# Superexchange as a rigorous lower bound: 5 electrons in 5 orbitals of the cyanomethyl radical with its C2–N bond stretched to 1.90 Å

The cyanomethyl radical (C₂H₂N, SMILES [CH2]C#N, with its heavy atoms numbered from the left), with its C2–N bond stretched from 1.16 to 1.90 Å. It lies in the yz plane. Bond lengths in Å: C1–C2 1.35. We keep 5 electrons in 5 atom-centred combinations of ROHF/def2-SVP orbitals of the doublet, and freeze the other 16. They are 1 = px(C1), 2 = px(C2), 3 = py(N), 4 = px(N), 5 = py(C2). Only the Coulomb integrals (pp|qq) and the larger exchange integrals (pq|pq) are kept, and the mean field of the others is included in h.

H = Σ h_pq E_pq + ½ Σ (pq|rs) (E_pq E_rs − δ_qr E_ps), where E_pq = a†_p↑ a_q↑ + a†_p↓ a_q↓. It is defined by these rounded integrals, in millihartree, with h_pq = h_qp and (pq|rs) = (qp|rs) = (rs|pq). Any others are zero.
h11 = −1276, h22 = −1581, h33 = −2001, h44 = −2032, h55 = −1562, h12 = −145, h14 = 17, h24 = −54, h35 = −65
(11|11) = 602, (11|22) = 332, (11|33) = 159, (11|44) = 158, (11|55) = 328, (22|22) = 620, (22|33) = 256, (22|44) = 258, (22|55) = 549, (33|33) = 669, (33|44) = 615, (33|55) = 261, (44|44) = 700, (44|55) = 257, (55|55) = 605
(25|25) = 31, (34|34) = 34

Proved bounds are rounded outwards, and the gaps between them come from the printed numbers. Means, estimates and other approximate numbers below are rounded one at a time, so a list of them can miss its exact total in the last digit, and one that shows as zero may just be small. The bounds and gains that are used to compare choices come from unrounded coefficients, so a proof with rounded ones can differ from them. Choices that are combined are tuned again together, so their gains do not simply add.

The aim is to bound the lowest energy E of 5 electrons from below, starting from the limit of weak hopping. Write n_p = E_pp, T_pq = E_pq + E_qp and S_p for the spin in orbital p, with numbers in place of subscripts, as in T12.

## Charges, spins and hops

An exchange integral K = (pq|pq) contributes −2K S_p·S_q − ½ K n_p n_q, and also moves a pair between the occupations (n_p, n_q) = (2, 0) and (0, 2) with the amplitude K. Adding K to the energy of each of those two makes that pair hopping a square. Dropping these squares leaves
H ≥ D − 145 T12 + 17 T14 − 54 T24 − 65 T35 − 62 S2·S5 − 68 S3·S4,
where D depends only on the occupations. It is Σ h_pp n_p, plus (pp|pp) for each doubly occupied orbital, plus ((pp|qq) − ½ K) n_p n_q for each p < q, less K where they hold (2, 0) or (0, 2).

Writing the occupations of orbitals 1 to 5 in a row, D is lowest for 11210, where it is −5448. If the hops t T_pq between two singly occupied orbitals lead to occupations that are higher by Δ and Δ′, second-order perturbation theory lowers their singlet by J ≈ 2t²/Δ + 2t²/Δ′. That is Anderson's superexchange, which is an estimate and not a bound.

| hop | t | rise in D | estimated J |
| --- | --- | --- | --- |
| T12 | −145 | 281 (to 20210), 246 (to 02210) | 320.6 |
| T14 | 17 | 362 (to 21200), 590 (to 01220) | 2.6 |
| T24 | −54 | 238 (to 12200), 501 (to 10220) | 36.1 |
| T35 | −65 | 136.5 (to 11111) | none |

## A trial state

H is small enough to diagonalize numerically, so we use the ground state to choose the total spin and up to six ways to pair the spins. Start from a spin state Φ with the occupations 11210, creating the electrons in the order of their orbitals. A bracket [pq] means that the spins of p and q are ↑↓ − ↓↑, and any other lone spin is up. Then mix in the hops, with amplitudes that are tuned between 0 and twice the estimate −t/Δ, and rounded:
Φ = 10[12] − [14]
X = 0.39 E12 + 0.36 E21 − 0.09 E14 + 0.12 E24 + 0.09 E42 + 0.34 E53
ψ = (1 + X + X²/2) Φ
Summing exactly over its determinants gives, for the main couplings and hops,
⟨S1·S2⟩ ≈ −0.54, ⟨S2·S4⟩ ≈ −0.05
⟨T12⟩ ≈ 1.73, ⟨T24⟩ ≈ 0.25, ⟨T35⟩ ≈ 1.03
The hops contribute −332.78 to its energy and the rest of H −5345.24, both rounded up, so E ≤ −5678.0.

## Completing the square on each hop

When orbitals p and q hold two electrons, T_pq connects only their singlet |s⟩ to |20⟩ and |02⟩, each with the amplitude √2. For any α, α′ > 0 take the vectors x = α|20⟩ + √2 t|s⟩ and y = α′|02⟩ + √2 t|s⟩. The nonnegative operator xx†/α + yy†/α′ is then that part of t T_pq, plus α|20⟩⟨20| + α′|02⟩⟨02| + J|s⟩⟨s|. When they hold one or three electrons, T_pq has the eigenvalues ±1, so t T_pq + |t| ≥ 0. Altogether,
t T_pq ≥ −F(n_p, n_q) − J |s⟩⟨s|, with J = 2t²/α + 2t²/α′,
where F(2, 0) = α, F(0, 2) = α′, F = |t| when n_p + n_q is odd, and F = 0 otherwise. On singly occupied orbitals |s⟩⟨s| = ¼ − S_p·S_q.

A larger α gives a smaller J, but it is taken from the energy of the ionic occupations, which mustn't sink below the rest. So α can be about Δ, less |t| for each other hop that the transfer leaves with an odd number of electrons, plus the spin energy that the transfer destroys. Occupations with two transfers limit the sum of two α, and at a fixed sum, Σ t²/α is least with each α in proportion to |t|. These values were tuned numerically, and each J is rounded up. To allow for rounding, the tuning for a proof keeps 1.5 millihartree to spare on all the occupations but those of Φ.

| hop | Σ of the sizes of the other hops at its ends | α | α′ | J |
| --- | --- | --- | --- | --- |
| T12 | 71 | 431 | 420 | 197.7 |
| T14 | 199 | 114 | 96 | 11.1 |
| T24 | 162 | 321 | 55 | 124.3 |
| T35 | 0 | 86 | 339 | 123.2 |

Now H is at least D − Σ F plus spin terms. These are −J/4 for each hop whose orbitals are both singly occupied, and the Heisenberg model
197.7 S1·S2 + 11.1 S1·S4 + 124.3 S2·S4 − 62 S2·S5 − 68 S3·S4 + 123.2 S3·S5

## Bounding the spins

In 11210 only orbitals 1, 2 and 4 have spins, so concentrate on the couplings among those, and bound each of the others by itself. Each S_p·S_q lies between −¾ and ¼, which gives about −249.8. But a spin can't satisfy all its couplings at once, so split the model into clusters and bound each whole. Three spins with the couplings a, b and c have their lowest doublet at −(a + b + c)/4 − ½ √(a² + b² + c² − ab − bc − ca), because adding (a + b + c)/4 leaves an operator whose square is constant on doublets.

- 197.7 S1·S2 + 11.1 S1·S4 + 124.3 S2·S4 has a, b, c = 197.7, 11.1, 124.3, so the lowest doublet is near −164.7 and the state with all spins up near 83.3. It is at least −164.7.

With −J/4 for each hop between lone spins, summed and rounded down, the spin terms in 11210 are at least −164.7 − 83.3 = −248.

## Checking the occupations

An empty or doubly occupied orbital has no spin, so it drops out of its clusters, and what is left of each is bounded in the same way, rounding down. What remains is a classical problem: to find the lowest total among the 51 ways to occupy the orbitals. The closest contenders are these.

| occupations | D − D(11210) | Σ F | spin terms, at least | total |
| --- | --- | --- | --- | --- |
| 11210 | 0 | 86 | −248 | −334 |
| 11120 | 1 | 136 | −197.8 | −332.8 |
| 10121 | 19 | 217 | −123.2 | −321.2 |
| 10022 | 224 | 556 | 0 | −332 |
| 12200 | 238 | 569 | 0 | −331 |
| 02210 | 246 | 577 | 0 | −331 |
| 02120 | 250 | 581 | 0 | −331 |
| 20210 | 281 | 588 | 0 | −307 |
| 20111 | 309 | 502 | −140.2 | −333.2 |

The other 42 have totals of at least −272. Hence E ≥ −5448 − 334 = −5782.

The lower bound is at most 104.0 below the upper bound. Evaluating each nonnegative part in ψ shows where that slack lies.

| part | slack |
| --- | --- |
| the squares for T12 | 4.3 |
| the squares for T14 | 5.5 |
| the squares for T24 | 32.5 |
| the squares for T35 | 25.6 |
| the squares for pair hopping | 3.6 |
| the bounds on the spin terms | 10.5 |
| occupations whose total isn't the lowest | 21.9 |
| rounding of the total and of the rows above | 0.1 |

## Letting α depend on the other orbitals

A transfer can cost much less once other electrons have moved, and a single α has to respect the cheapest case. The least rise in D for each of the main hops between lone spins, first from 11210 and then from any occupations with one electron at each of its ends, is: T12, 246 and 33; T14, 362 and −467; T24, 238 and −801.

The other orbitals' occupations commute with T_pq, so its squares may depend on them. When they differ from those in 11210, use other values β and β′ in place of α and α′. The singlet then costs 2t²/β + 2t²/β′, and any excess over J, rounded up, becomes F(1, 1).

With everything optimized again and nothing rounded, the bound would be about −5780.5 without any β. From there, using β for one hop would gain (computed, not proved): T12, 6.2; T14, 0.0; T24, 0.3. Doing it for all of these would gain 8.6. That is too little of the gap of 104.0 to be worth a second proof.

## Result

So −5782.0 ≤ E ≤ −5678.0 is proved for this Hamiltonian. The window is 104.0 millihartree wide. Diagonalizing in floating point gives E ≈ −5689.4, which isn't part of the proof.

# The same method for the π and unpaired electrons of the triplet [N]=N[NH] with its N1–N2–N3–H dihedral at 60°

The triplet HN₃ (SMILES [N]=N[NH], with its heavy atoms numbered from the left), turned about its N2–N3 bond so that the dihedral N1–N2–N3–H is 60° (from 36°). Bond lengths in Å: N1–N2 1.20. We keep 4 electrons in 4 atom-centred combinations of ROHF/cc-pVDZ orbitals of the triplet, and freeze the other 18. They are 1 = p(N1), 2 = p(N2), 3 = p(N3), 4 = p′(N1). Only the Coulomb integrals (pp|qq) and the larger exchange integrals (pq|pq) are kept, and the mean field of the others is included in h.

H = Σ h_pq E_pq + ½ Σ (pq|rs) (E_pq E_rs − δ_qr E_ps), where E_pq = a†_p↑ a_q↑ + a†_p↓ a_q↓. It is defined by these rounded integrals, in units of 10 millihartree, with h_pq = h_qp and (pq|rs) = (qp|rs) = (rs|pq). Any others are zero.
h11 = −175, h22 = −171, h33 = −142, h44 = −170, h12 = −20, h13 = 1, h23 = −6, h34 = 4
(11|11) = 70, (11|22) = 39, (11|33) = 26, (11|44) = 59, (22|22) = 73, (22|33) = 39, (22|44) = 40, (33|33) = 63, (33|44) = 28, (44|44) = 61
(14|14) = 3

The aim is to bound the lowest energy E of 4 electrons from below, starting from the limit of weak hopping.

## Charges, spins and hops

An exchange integral K = (pq|pq) contributes −2K S_p·S_q − ½ K n_p n_q, and also moves a pair between the occupations (n_p, n_q) = (2, 0) and (0, 2) with the amplitude K. Adding K to the energy of each of those two makes that pair hopping a square. Dropping these squares leaves
H ≥ D − 20 T12 + T13 − 6 T23 + 4 T34 − 6 S1·S4,
where D depends only on the occupations. It is Σ h_pp n_p, plus (pp|pp) for each doubly occupied orbital, plus ((pp|qq) − ½ K) n_p n_q for each p < q, less K where they hold (2, 0) or (0, 2).

Writing the occupations of orbitals 1 to 4 in a row, D is lowest for 1111, where it is −428.5.

| hop | t | rise in D | estimated J |
| --- | --- | --- | --- |
| T12 | −20 | 31.5 (to 2011), 33.5 (to 0211) | 49.28 |
| T13 | 1 | 40.5 (to 2101), 40.5 (to 0121) | 0.10 |
| T23 | −6 | 30 (to 1201), 28 (to 1021) | 4.97 |
| T34 | 4 | 30.5 (to 1120), 37.5 (to 1102) | 1.90 |

## A trial state

H is small enough to diagonalize numerically, so we use the ground state to choose the total spin and up to six ways to pair the spins. Start from a spin state Φ with the occupations 1111, creating the electrons in the order of their orbitals. A bracket [pq] means that the spins of p and q are ↑↓ − ↓↑. Then mix in the hops, with amplitudes that are tuned between 0 and twice the estimate −t/Δ, and rounded:
Φ = [12][34]
X = 0.49 E12 + 0.46 E21 − 0.05 E13 + 0.16 E23 + 0.15 E32 − 0.15 E34 − 0.11 E43
ψ = (1 + X + X²/2) Φ
Summing exactly over its determinants gives, for the main couplings and hops,
⟨S1·S2⟩ ≈ −0.52, ⟨S1·S4⟩ ≈ −0.01, ⟨S2·S3⟩ ≈ −0.01
⟨T12⟩ ≈ 1.80, ⟨T23⟩ ≈ 0.24
The hops contribute −40.593 to its energy and the rest of H −417.178, both rounded up, so E ≤ −457.77.

## Completing the square on each hop

These values were tuned numerically, and each J is rounded up.

| hop | Σ of the sizes of the other hops at its ends | α | α′ | J |
| --- | --- | --- | --- | --- |
| T12 | 7 | 49 | 56 | 30.62 |
| T13 | 30 | 50 | 50 | 0.08 |
| T23 | 25 | 10 | 9 | 15.2 |
| T34 | 7 | 9.9 | 11 | 6.15 |

Now H is at least D − Σ F plus spin terms. These are −J/4 for each hop whose orbitals are both singly occupied, and the Heisenberg model
30.62 S1·S2 + 0.08 S1·S3 − 6 S1·S4 + 15.2 S2·S3 + 6.15 S3·S4

## Bounding the spins

Each S_p·S_q lies between −¾ and ¼, which gives about −40.54. But a spin can't satisfy all its couplings at once, so split the model into clusters and bound each whole. The formula for three spins also gives the lowest singlet of four spins, with a, b, c = J12 + J34, J13 + J24, J14 + J23 in terms of their couplings. Every level of four spins that isn't a singlet appears among the four states with one spin down.

- 30.62 S1·S2 + 0.08 S1·S3 − 6 S1·S4 + 15.2 S2·S3 + 6.15 S3·S4 has a, b, c = 36.77, 0.08, 9.2, so the lowest singlet is near −28.06, the lowest state with one spin down near −23.91 and the state with all spins up near 11.51. It is at least −28.06.

With −J/4 for each hop between lone spins, summed and rounded down, the spin terms in 1111 are at least −28.06 − 13.02 = −41.08.

## Checking the occupations

What remains is a classical problem: to find the lowest total among the 19 ways to occupy the orbitals. The closest contenders are these.

| occupations | D − D(1111) | Σ F | spin terms, at least | total |
| --- | --- | --- | --- | --- |
| 1111 | 0 | 0 | −41.08 | −41.08 |
| 2110 | 1.5 | 25 | −15.2 | −38.7 |
| 2020 | 28.5 | 67.9 | 0 | −39.4 |
| 0202 | 37.5 | 77 | 0 | −39.5 |
| 2101 and one more with the same numbers | 40.5 | 80 | 0 | −39.5 |

The other 13 have totals of at least −35.66. Hence E ≥ −428.5 − 41.08 = −469.58.

The lower bound is at most 11.81 below the upper bound.

| part | slack |
| --- | --- |
| the squares for T12 | 0.67 |
| the squares for T23 | 3.20 |
| the squares for the weaker hops | 4.29 |
| the squares for pair hopping | 0.03 |
| the bounds on the spin terms | 0.32 |
| occupations whose total isn't the lowest | 3.31 |
| rounding of the total and of the rows above | −0.01 |

## Letting α depend on the other orbitals

The least rise in D for each of the main hops between lone spins, first from 1111 and then from any occupations with one electron at each of its ends, is: T12, 31.5 and −2; T13, 40.5 and 8; T23, 28 and 27; T34, 30.5 and −3.

The other orbitals' occupations commute with T_pq, so its squares may depend on them. When they differ from those in 1111, use other values β and β′ in place of α and α′.

With everything optimized again and nothing rounded, the bound would be about −468.97 without any β. From there, using β for one hop would gain (computed, not proved): T12, 5.66; T13, 0.00; T23, 2.05; T34, 3.91. Doing it for all of these would gain 6.70. A hop can help with others though not alone, so start from all of them, and leave out each in turn, smallest gain first, if nine tenths of that total remains. Do it for T12 and T23.

| hop | α | α′ | J | β, β′ and F(1, 1) |
| --- | --- | --- | --- | --- |
| T12 | 54 | 56 | 29.11 | 35, 36, 15.97 |
| T13 | 44 | 44 | 0.1 | none |
| T23 | 37 | 35 | 4.01 | 14, 13, 6.68 |
| T34 | 13 | 20 | 4.07 | none |

The clusters become
- 29.11 S1·S2 + 0.1 S1·S3 − 6 S1·S4 + 4.01 S2·S3 + 4.07 S3·S4 has a, b, c = 33.18, 0.1, −1.99, so the lowest singlet is near −24.91, the lowest state with one spin down near −21.22 and the state with all spins up near 7.82. It is at least −24.91.

With −J/4 for each hop between lone spins, summed and rounded down, the spin terms in 1111 are at least −24.91 − 9.33 = −34.24.

| occupations | D − D(1111) | Σ F | spin terms, at least | total |
| --- | --- | --- | --- | --- |
| 1111 | 0 | 0 | −34.24 | −34.24 |
| 2110 | 1.5 | 31.68 | −4.02 | −34.2 |
| 1021 | 28 | 60 | −1.5 | −33.5 |
| 2020 | 28.5 | 61 | 0 | −32.5 |
| 1201 | 30 | 62 | −1.5 | −33.5 |
| 1120 | 30.5 | 35.97 | −29.12 | −34.59 |
| 2011 | 31.5 | 61 | −4.08 | −33.58 |
| 0211 | 33.5 | 63 | −4.08 | −33.58 |
| 1102 | 37.5 | 42.97 | −29.12 | −34.59 |
| 2101 and one more with the same numbers | 40.5 | 74 | 0 | −33.5 |

The other 8 have totals of at least −32.5. Hence E ≥ −428.5 − 34.59 = −463.09.

The lower bound is at most 5.32 below the upper bound.

| part | slack |
| --- | --- |
| the squares for T12 | 0.36 |
| the squares for T23 | 1.50 |
| the squares for the weaker hops | 2.44 |
| the squares for pair hopping | 0.03 |
| the bounds on the spin terms | 0.10 |
| occupations whose total isn't the lowest | 0.88 |
| rounding of the total and of the rows above | 0.01 |

## Result

So −463.09 ≤ E ≤ −457.77 is proved for this Hamiltonian. The window is 5.32 wide (about 53 millihartree). Diagonalizing in floating point gives E ≈ −458.39, which isn't part of the proof.